Lower bounds from smaller clusters, for charges (−1, +2, +2, −3) of masses (5, 2, 1.5, 1)

Four point charges move in continuous three-dimensional space, with H = Σ pᵢ²/2mᵢ + Σᵢ<ⱼ qᵢqⱼ/rᵢⱼ and ħ = 1. Particles 1 to 4 have charges −1, +2, +2, −3 and masses 5, 2, 1.5, 1. E is the bottom of the spectrum, at zero total momentum. Labels such as 12 name groups of particles. Bound E by splitting H.

Bounds are rounded outwards (lower ones down, upper ones up), with each ν in the sums over pairs rounded down. Gaps, and percentages of them, come from the printed numbers.

If H is split into pieces, E is at least the sum of their ground energies. An attraction −g/r with kinetic energy νk²/2, where the momentum k is conjugate to the separation, has the ground energy −g²/(2ν). An isolated pair has ν = 1/mᵢ + 1/mⱼ:
attracting pairs | g | ν | energy alone
12 | 2 | 0.7 | −20/7
13 | 2 | 13/15 | −30/13
24 | 6 | 1.5 | −12
34 | 6 | 5/3 | −10.8

Drop the repulsions (14, 23) and divide each particle's kinetic energy equally among its attractions. Rounded down, the pairs get ν₁₂ = 0.35; ν₁₃ = 13/30; ν₂₄ = 0.75; ν₃₄ = 5/6, so E ≥ −½[4/0.35 + 4/(13/30) + 36/0.75 + 36/(5/6)] ≥ −55.930. Better, particle 1 gives 0.53 to 12 and 0.47 to 13; 2 gives 0.38 to 12 and 0.62 to 24; 3 gives 0.3 to 13 and 0.7 to 34; 4 gives 0.58 to 24 and 0.42 to 34. Then ν₁₂ = 0.296; ν₁₃ = 0.294; ν₂₄ = 0.89; ν₃₄ = 0.8866, and E ≥ −½[4/0.296 + 4/0.294 + 36/0.89 + 36/0.8866] ≥ −54.087.

At zero total momentum p₁ can be eliminated, and any combination Σcₙpₙ with cⱼ − cᵢ = 1 (and c₁ = 0) is conjugate to the separation of i and j. A semidefinite program picks
k₁₂ = p₂ + 0.47p₃ + 0.644p₄, ν₁₂ = 0.421
k₁₃ = 0.407p₂ + p₃ + 0.564p₄, ν₁₃ = 0.452
k₂₄ = −0.371p₂ + 0.188p₃ + 0.629p₄, ν₂₄ = 1.238
k₃₄ = 0.158p₂ − 0.457p₃ + 0.543p₄, ν₃₄ = 1.326
To three decimals, Σνk² is 0.699p₂² + 0.866p₃² + 1.199p₄² + 0.399p₂·p₃ + 0.399p₂·p₄ + 0.399p₃·p₄, and twice the kinetic energy is 0.7p₂² + 0.867p₃² + 1.2p₄² + 0.4p₂·p₃ + 0.4p₂·p₄ + 0.4p₃·p₄. Unrounded, the latter minus the former is positive semidefinite. So E ≥ −½[4/0.421 + 4/0.452 + 36/1.238 + 36/1.326] ≥ −37.290.

A triple can also keep part of a repulsion. Each takes a positive part of the kinetic form, which fixes its three ν (rounded here, with their shares of the isolated values; the rest of each is spent in triples that lack that pair). Its energy is at least inf (hφ)/φ for its Hamiltonian h and any φ > 0 (Barta). Here log φ is a polynomial of 255 terms in compactified distances, and Bernstein expansions verify the infimum. With optimized shares:
124: potential −2/r₁₂ − 1.74/r₂₄ + 1.71/r₁₄, with ν₁₂ = 0.5859 (84%), ν₂₄ = 0.4429 (30%), ν₁₄ = 0.1201 (10%). Its pair 24 alone would have −3.418, and the triple is above −4.0133.
134: potential −2/r₁₃ − 1.26/r₃₄ + 1.29/r₁₄, with ν₁₃ = 0.7076 (82%), ν₃₄ = 0.3960 (24%), ν₁₄ = 0.1041 (8.7%). Its pair 13 alone would have −2.826, and the triple is above −3.1551.
234: potential −4.26/r₂₄ − 4.74/r₃₄ + 4/r₂₃, with ν₂₄ = 1.049 (70%), ν₃₄ = 1.256 (75%), ν₂₃ = 0.313 (27%). Its pair 34 alone would have −8.944, and the triple is above −10.4165.
No attraction goes to 123. So E ≥ −4.0133 − 3.1551 − 10.4165 ≥ −17.585.

From above, 200 correlated Gaussians give E ≤ −16.514, in ball arithmetic. Relative to that energy:
pieces | E ≥ | gap | seconds
pairs, equal shares | −55.930 | 239% | –
pairs, tuned shares | −54.087 | 228% | –
pairs, mixed momenta | −37.290 | 126% | 0.03
triples | −17.585 | 6.5% | 79
Thus −17.585 ≤ E ≤ −16.514, from the row for triples. Triples close 95% of the gap that pairs leave.

The rest is uncertified. The triples' own trial energies add up to −17.526, so up to about 5.5% of their gap comes from bounding them, and the rest from the splitting. With the repulsions dropped, the best triples would give about −36.3. In the Gaussian state the repulsion is 4.80 (14) and 7.44 (23), or 59% of the pairs' gap of 20.776. Each triple's mean in that state exceeds its bound. The last column is the loss, relative to |E|, of the best splitting without that triple and its copies.
triple | mean | excess, over all copies | loss without it
124 | −3.6694 | 0.3439 | 10%
134 | −2.8129 | 0.3422 | 8.2%
234 | −10.0320 | 0.3845 | 53%

The relaxations' optimal ⟨1/r⟩, beside the Gaussian state's:
pairs | coupling | pairs' optimum | triples' optimum | Gaussians
12 | −2 | 4.75 | 2.5 | 2.01
13 | −2 | 4.42 | 2.4 | 1.97
14 | +3 | dropped | 1.6 | 1.60
23 | +4 | dropped | 1.7 | 1.86
24 | −6 | 4.85 | 3.3 | 3.39
34 | −6 | 4.52 | 2.9 | 2.83